Rydberg blockade on a 17-site patch of the triangular lattice, at detuning Δ = 3

17 atoms sit on a triangular grid of spacing 1 (dots are empty):
 .   .   1   .   .
   2   3   4   5
 6   7   8   9  10
  11  12  13  14
 .  15  16  17   .
A radius of 1.3 blockades 36 pairs. No such pair may be doubly excited. In units of half the Rabi frequency, H = −Σ σˣᵢ − Δk on the allowed configurations, where k counts excited atoms and Δ = 3. Bound the lowest energy E₀.

Bounds, including those on Hψ/ψ, ⟨k⟩ and the cliques' levels, are rounded outwards (lower ones down, upper ones up). Widths come from the printed bounds.

Keeping the blockade only inside the cliques {1}, {2,6,7}, {3,4,8}, {5}, {9,10,14}, {11,12,15}, {13,16,17} enlarges the space, which can only lower the energy. Each clique is then a superatom whose drive grows as √size, with lowest level −(3 + √(9 + 4×3))/2 > −3.792 and −(3 + √(9 + 4×1))/2 > −3.303, so E₀ ≥ −5×3.792 − 2×3.303 = −25.566.

Off-diagonal elements are ≤ 0, so E₀ ≥ min Hψ/ψ for any ψ > 0 (Barta). The N(k) configurations with k excitations leave at most F(k) atoms free to be excited. Take ψ = 1.5ᵏ. Then Hψ/ψ (last column) is lowest for an excited set that leaves the most free:
k | N | such a set | its free atoms | F | −k/1.5 − 3k − 1.5F ≥
0 | 1 | {} | {1…17} | 17 | −25.5
1 | 17 | {1} | {2,5…17} | 14 | −24.67
2 | 100 | {1,2} | {5,8…17} | 11 | −23.84
3 | 252 | {1,2,5} | {8,11…17} | 8 | −23
4 | 273 | {1,2,5,8} | {11,14,15,16,17} | 5 | −22.17
5 | 115 | {1,2,5,8,11} | {14,16,17} | 3 | −22.84
6 | 17 | {1,2,5,8,11,14} | {16} | 1 | −23.5
7 | 1 | {1,2,5,8,11,14,16} | {} | 0 | −25.67
So this ψ gives E₀ ≥ −25.67. From above, ψ = 7.2ᵏ weights the rows by N×51.84ᵏ, mostly k = 5 (3.1%), k = 6 (23.9%) and k = 7 (72.8%). The unrounded weights give ⟨k⟩ ≥ 6.694, so E₀ ≤ −(3 + 2/7.2)⟨k⟩ ≤ −21.94.

Now let ψ be any function of k. Barta gives E₀ ≥ −23.67 if every ratio r(k) = ψ(k+1)/ψ(k) has F(k)r(k) ≤ 23.67 − 3k − k/r(k−1). Rounding each down:
  r(0) = 23.67/17 → 1.392
  r(1) = (23.67 − 3 − 1/1.392)/14 → 1.425
  r(2) = (23.67 − 6 − 2/1.425)/11 → 1.478
  r(3) = (23.67 − 9 − 3/1.478)/8 → 1.58
  r(4) = (23.67 − 12 − 4/1.58)/5 → 1.827
  r(5) = (23.67 − 15 − 5/1.827)/3 → 1.977
  r(6) = (23.67 − 18 − 6/1.977)/1 → 2.635
and finally 23.67 − 21 − 7/2.635 ≈ 0.013 ≥ 0. This is a tridiagonal eigenproblem with squared off-diagonals (k+1)F(k) = 17, 28, 33, 32, 25, 18, 7. Rayleigh's upper bound replaces F(k) by its mean (k+1)N(k+1)/N(k), giving 17, 2²×100/17 ≈ 23.5, 3²×252/100 ≈ 22.7, 4²×273/252 ≈ 17.3, 5²×115/273 ≈ 10.5, 6²×17/115 ≈ 5.32, 7²×1/17 ≈ 2.88.

Or each excited atom brings its own factor:
atoms | neighbours | factor | true occupation ≈
1 | 1: {3,4} | 2.59 | 0.92
2, 5 | 2: {3,6,7} | 2.51 | 0.91
6, 10 | 6: {2,7,11} | 0.8 | 0.001
15, 17 | 15: {11,12,16} | 0.8 | 0.001
11, 14 | 11: {6,7,12,15} | 2.51 | 0.91
16 | 16: {12,13,15,17} | 2.51 | 0.91
3, 4 | 3: {1,2,4,7,8} | 0.48 | <0.0001
7, 9 | 7: {2,3,6,8,11,12} | 0.48 | <0.0001
8 | 8: {3,4,7,9,12,13} | 2.59 | 0.92
12, 13 | 12: {7,8,11,13,15,16} | 0.48 | <0.0001
Of the 776 configurations, none is worse than the first of these three:
  none excited, all free: −2×2.59 − 5×2.51 − 6×0.48 − 4×0.8 ≥ −23.810
  {1,6,8,10,15,17} excited, none free: −18 − 2/2.59 − 4/0.8 ≥ −23.773
  {1,2,5,8,11,14,16} excited, none free: −21 − 2/2.59 − 5/2.51 ≥ −23.765
So E₀ ≥ −23.810, against −25.67 with one factor.

Barta's and Rayleigh's bounds, each optimized separately, with parameters counted after symmetry and widths relative to the 2.1284 that driving provably gains below −21:
  ψ(k), from the two tridiagonal eigenvalues (7 parameters): [−23.6644, −21.9540], 80%
  a factor per excited atom (10 parameters): [−23.7695, −23.1280], 30%
  × a function of k (16 parameters): [−23.2655, −23.1281], 6.5%
  × a factor per free atom (25 parameters, 0.3 s): [−23.1345, −23.1284], 0.29%
  × pair factors at distance 2 in the blockade graph (46 parameters, 0.4 s): [−23.1318, −23.1284], 0.16%
  eigenvector (all 776 configurations): [−23.1285, −23.1284]

Eigenvectors also give E₀ ≥ −21.5391 at Δ = 2.75 and −24.7379 at 3.25. By concavity in Δ, the ground state's ⟨k⟩ lies between 4(23.1284 − 21.5391) = 6.3572 and 4(24.7379 − 23.1284) = 6.438. So a measurement finds the one maximum independent set with probability ≥ ⟨k⟩ − 6 ≥ 0.3572 (numerically 0.54).